Ground-state bootstrap of coupled anharmonic modes

On the whole of ℝ³, with ħ = 1, H = ½(p_x² + p_y² + p_z²) + V and
  V = −0.5x² + 0.5x⁴ − 0.5y² + y⁴ − z² + z⁴ + 0.5xy + 2xyz² + 0.1yz.
Bound the ground energy E₀ on both sides.

Bounds, including derived ones, are rounded outwards (lower ones down, upper ones up). Widths, growth factors and percentages come from the printed numbers, and keep two significant digits.

The ground state is invariant under (x, y, z) → (−x, −y, −z). The partial derivatives of V are
  V_x = 2x³ + 2yz² − x + 0.5y
  V_y = 2xz² + 4y³ + 0.5x − y + 0.1z
  V_z = 4xyz + 4z³ + 0.1y − 2z
Stationarity, ⟨[H, O]⟩ = 0, gives
  O = xp_x: ⟨p_x²⟩ = 2⟨x⁴⟩ + 2⟨xyz²⟩ − ⟨x²⟩ + 0.5⟨xy⟩
  O = yp_y: ⟨p_y²⟩ = 2⟨xyz²⟩ + 4⟨y⁴⟩ + 0.5⟨xy⟩ − ⟨y²⟩ + 0.1⟨yz⟩
  O = zp_z: ⟨p_z²⟩ = 4⟨xyz²⟩ + 4⟨z⁴⟩ + 0.1⟨yz⟩ − 2⟨z²⟩
  O = xp_y − yp_x: −2⟨x³y⟩ + 2⟨x²z²⟩ + 4⟨xy³⟩ − 2⟨y²z²⟩ + 0.5⟨x²⟩ + 0.1⟨xz⟩ − 0.5⟨y²⟩ = 0
  O = xp_z − zp_x: −2⟨x³z⟩ + 4⟨x²yz⟩ + 4⟨xz³⟩ − 2⟨yz³⟩ + 0.1⟨xy⟩ − ⟨xz⟩ − 0.5⟨yz⟩ = 0
So E₀ = ⟨ε⟩, with ε = 1.5x⁴ + 6xyz² + 3y⁴ + 3z⁴ − x² + xy − y² + 0.2yz − 2z².

Every state has ⟨O†O⟩ ≥ 0, and the ground state also has ⟨O†[H, O]⟩ ≥ 0, as O cannot lower its energy. For O = ∂_x + W, with a polynomial W, these are ⟨P⟩ ≥ 0 and ⟨N⟩ ≥ 0, where
  P = xV_x + W² − W_x, N = ½V_xx − 2WV_x + 0.5|∇W|², and likewise in the other variables.

From below:
  O = ∂_x + 0.9x + y − 0.1z: P₁ = 2x⁴ + 2xyz² − 0.19x² + 2.3xy − 0.18xz + y² − 0.2yz + 0.01z² − 0.9
  O = ∂_y + x + 1.3y + 0.1z: P₂ = 2xyz² + 4y⁴ + x² + 3.1xy + 0.2xz + 0.69y² + 0.36yz + 0.01z² − 1.3
  O = ∂_z − 0.1x + 0.1y + 0.3z: P₃ = 4xyz² + 4z⁴ + 0.01x² − 0.02xy − 0.06xz + 0.01y² + 0.16yz − 1.91z² − 0.3
  ε − 0.5P₁ − 0.5P₂ − 0.5P₃ = 0.5x⁴ + 2xyz² + y⁴ + z⁴ − 1.41x² − 1.69xy + 0.02xz − 1.85y² + 0.04yz − 1.055z² + 1.25
This equals −3.3 + vᵀGv, where the positive pivots of G's Gaussian elimination show that it is a sum of squares:
  v = (z², yz, y², xz, xy, x², 1), G = [1, 0, −0.22, 0, 0.64, −0.15, −0.5275; 0, 0.44, 0, 0.36, 0, 0, 0.02; −0.22, 0, 1, 0, 0, −0.24, −0.925; 0, 0.36, 0, 0.3, 0, 0, 0.01; 0.64, 0, 0, 0, 0.48, 0, −0.845; −0.15, 0, −0.24, 0, 0, 0.5, −0.705; −0.5275, 0.02, −0.925, 0.01, −0.845, −0.705, 4.55], pivots ≈ 1.0, 0.44, 0.95, 0.0055, 0.050, 0.024, 0.094
Hence E₀ ≥ −3.3.

From above:
  O = ∂_x + 3.5x + 0.2y: N₄ = −14x⁴ − 0.8x³y − 14xyz² − 0.8y²z² + 10x² − 3.1xy − 0.2y² + 5.645
  O = ∂_y + 0.2x + 4.2y + 0.1z: N₅ = −0.8x²z² − 1.6xy³ − 16.8xyz² − 0.4xz³ − 33.6y⁴ − 0.8y³z − 0.2x² − 3.8xy − 0.14xz + 14.4y² − 0.64yz − 0.02z² + 8.345
  O = ∂_z + 0.1y + 3.6z: N₆ = −0.8xy²z − 28.8xyz² − 0.8yz³ − 28.8z⁴ + 2xy − 0.02y² − 0.32yz + 20.4z² + 5.485
  −ε − 0.115N₄ − 0.0974N₅ − 0.108N₆ = 0.11x⁴ + 0.092x³y + 0.07792x²z² + 0.15584xy³ + 0.0864xy²z + 0.35672xyz² + 0.03896xz³ + 0.27264y⁴ + 0.07792y³z + 0.092y²z² + 0.0864yz³ + 0.1104z⁴ − 0.13052x² − 0.48938xy + 0.013636xz − 0.3774y² − 0.103104yz − 0.201252z² − 2.054358
This equals −2.57 + vᵀGv:
  v = (z², yz, y², xz, xy, x², 1), G = [0.1104, 0.0432, −0.0097, 0.01948, 0.0947, 0.0034, −0.100626; 0.0432, 0.1114, 0.03896, 0.08366, 0.0476, −0.0121, −0.051552; −0.0097, 0.03896, 0.27264, −0.0044, 0.07792, −0.0854, −0.1887; 0.01948, 0.08366, −0.0044, 0.07112, 0.0121, 0, 0.006818; 0.0947, 0.0476, 0.07792, 0.0121, 0.1708, 0.046, −0.24469; 0.0034, −0.0121, −0.0854, 0, 0.046, 0.11, −0.06526; −0.100626, −0.051552, −0.1887, 0.006818, −0.24469, −0.06526, 0.515642], pivots ≈ 0.11, 0.094, 0.25, 0.0010, 0.061, 0.0041, 0.049
Hence E₀ ≤ 2.57.

Give weight 1 to x, y and z and weight 2 to each momentum. Both conditions, for all O up to a total weight, and stationarity, for products of two such O, form a semidefinite program in the moments. Its least and greatest ⟨H⟩ bound E₀, and its duals are checked exactly. The width between the bounds is relative to the zero-point energy, E₀ − min V ≈ 5.37.

constraints | free moments | lower | upper | width | seconds
⟨V⟩ with position moments only | 21 | −4.3753 | none | — | 0.03
weight 2, without ⟨O†[H, O]⟩ ≥ 0 | 18 | −3.12 | none | — | 0.05
weight 2 (13 operators) | 18 | −3.12 | 2.38 | 1.0 | 0.07
weight 3 (32 operators) | 52 | 0.88 | 1.78 | 0.17 | 0.4
weight 4 (71 operators) | 109 | 0.9835 | 1.38 | 0.074 | 5
weight 5 (140 operators) | 225 | 0.99273 | 1.0029 | 0.0019 | 68

Trial states give E₀ ≤ 1.19 (Hartree product) and E₀ ≤ 0.99327 (24 oscillator states a variable). The bootstrap's upper bound passes the first at weight 5.

With constraints left out at weight 4, each bound's distance from the opposite end of the best interval, [0.99273, 0.99327], grows by the factor in brackets:

restriction | lower | upper
⟨O†O⟩ only without momenta | −0.85 (×190) | 1.65 (×1.7)
⟨O†O⟩ only to weight 3 | 0.902 (×9.3) | 1.59 (×1.5)
no O of weight 4 acts on x | 0.944 (×5.0) | 1.57 (×1.5)
no O of weight 4 acts on y | 0.948 (×4.6) | 1.58 (×1.5)

The same constraints bound other means. The further columns are uncertified.

mean of | certified at weight 4 | a loose optimum at weight 2, without ⟨O†[H, O]⟩ ≥ 0 | Hartree product state
x² | [0.59, 1.39] | 3.663 | 0.45
y² | [0.42, 0.94] | 2.56 | 0.33
z² | [0.49, 1.25] | 3.43 | 0.38
xy | [−0.96, −0.23] | −2.82 | 0 within 10⁻⁴
yz | [−0.69, 0.22] | −2.00 | 0 within 10⁻⁴
xz | [−0.3, 0.9] | 2.39 | 0 within 10⁻⁴
x⁴ | [0.9, 3.3] | 13.59 | 0.52
p_x² | [0.61, 1.14] | 0.47 | 0.59

The loose optimum has ⟨x⁴⟩/⟨x²⟩² = 1.01, while the true ratio is in [0.4, 9.5]. The variance of y is at least 0.42, so the dipole sum rule makes its polarizability at least 4 × 0.42² ≥ 0.705. A Gaussian with variances 0.41, 0.31 and 0.34 gives E₀ ≤ 1.264, above the best upper bound by 5.0% of the zero-point energy.